The head of the 1 ← 0 band of ⁸⁹Y¹²⁷I

For the ¹Σ⁺ state of ⁸⁹Y¹²⁷I, let ρ = r/(2.814 Å) > 0 be the scaled bond length and z = 1 − 1/ρ. At rotational quantum number J, in cm⁻¹,

H_J = 0.04072(−d²/dρ² + J(J + 1)/ρ²) + V, V = 263700z² − 337000z³ − 297000z⁴ + 246000z⁵ + 26000000z⁶.

The constant B = 0.04072 belongs to the reduced mass 52.28 u. V was fitted to CCSD(T)/def2-TZVPP energies from 2.55 to 3.14 Å (rms error 0.9 cm⁻¹ about its unrounded minimum) and made to keep a single well outside that range; the rounded numbers define H_J.

Its eigenvalues are E(v, J), v = 0, 1, …. The R branch has lines R(J) = E(1, J + 1) − E(0, J). Find a J at which they stop rising and turn back, and prove it. All claims are about this model, not about experiment.

Bounds, including derived ones, are rounded outwards (lower ones down, upper ones up). Widths come from the rounded bounds, not all of which are printed.

An uncertified grid solution has rotational constants B₀ = 0.0406653 and B₁ = 0.0405557. With m = J + 1 the lines are then near 206.32 + 0.081221m − 0.0001096m², highest at J ≈ 369.53. The centrifugal term −4Dm³, with D = 0.04072²/263700 = 6.29×10⁻⁹, moves this to 331.47, and the grid's own lines peak at J = 323. A proof needs opposite signs for

R(323) − R(322) = E(1, 324) − E(1, 323) − E(0, 323) + E(0, 322),
R(324) − R(323) = E(1, 325) − E(1, 324) − E(0, 324) + E(0, 323).

Upper bounds alone decide neither. Sharp lower bounds up to v = 1 need a rough one on v = 2. Sturm's theorem gives V ≥ 213800(z + 0.0024)² − 7 on z < 1. This Kratzer potential has the exact levels 213800·1.0024²·(1 − g/n²) − 7, with g = 213800/0.04072 = 5250491.16 and n = v + ½ + √(g + (J + ½)²). Hence E(2, 322) ≥ 4620.2 (n = 2316.478697), E(2, 323) ≥ 4645.5 (n = 2316.618279), E(2, 324) ≥ 4671 (n = 2316.758285) and E(2, 325) ≥ 4696.4 (n = 2316.898714).

At J = 324, the 2 functions ρ^(2474.9 + k) exp(−2430ρ), k = 0, 1, have Ritz values θ = 4315.389, 4510.021, rounded up. The residuals (H − θᵢ)φᵢ of the Ritz vectors have the Gram matrix

G ≈ [5.496, −1.557; −1.557, 21.34].

The distances to 4671 are d = 355.6, 161.0. Lehmann's lower bounds are the eigenvalues of the matrix form of Temple's formula,

θᵢδᵢⱼ − Gᵢⱼ/√(dᵢdⱼ) ≈ [4315.373, 0.007; 0.007, 4509.888],

namely E(0, 324) ≥ 4315.373 and E(1, 324) ≥ 4509.888.

The table's first two rows take their upper bounds from ρ^2474.9 to ρ^2475.9, times exp(−2430ρ), and each later row adds one power at either end. Widths of enclosures are relative to 2B = 0.08144, the spacing of lines near the band's origin. Bounds that are not printed are kept to 7 decimals. Lehmann's times leave out optimizing the Kratzer potential and the exponents.

lower bounds | width of E(0, 324) | width of E(1, 324) | R(323) − R(322) | R(324) − R(323) | time
Kratzer | 9440% | 25200% | [−29, 29] | [−29, 29] | 200 ms
Lehmann, 2 functions | 20% | 163% | [−0.16, 0.15] | [−0.15, 0.16] | 20 ms
Lehmann, 4 functions | 0.073% | 160% | [−0.14, 0.14] | [−0.14, 0.14] | 20 ms
Lehmann, 6 functions | 0.0049% | 0.086% | [0.00016, 0.00032] | [−0.00012, 0.00003] | 20 ms
Lehmann, 8 functions | 0.00012% | 0.00061% | [0.0002379, 0.0002391] | [−0.0000481, −0.0000467] | 30 ms
Lehmann, 10 functions | 0.00012% | 0.00012% | [0.0002383, 0.0002387] | [−0.0000476, −0.0000472] | 30 ms

Both signs are first decided with 8 functions. The last row gives

J | E(0, J) | E(1, J + 1) | R(J)
322 | [4264.4773986, 4264.4773987] | [4484.5699054, 4484.5699055] | [220.0925067, 220.0925069]
323 | [4289.8918102, 4289.8918103] | [4509.9845555, 4509.9845556] | [220.0927452, 220.0927454]
324 | [4315.3795373, 4315.3795374] | [4535.4722352, 4535.4722353] | [220.0926978, 220.0926980]

So the R branch of ⁸⁹Y¹²⁷I turns back at J = 323, about 13.8 cm⁻¹ above the band's origin. The rigid estimate 369.53 is 47 lines too late, and the corrected one, 331.47, is 8 lines too late.

Gaps and ratios use the printed bounds unless stated. Intermediate decimals and uncertified values are each rounded from full precision, but the formula for the lines and both estimates of J use the printed constants.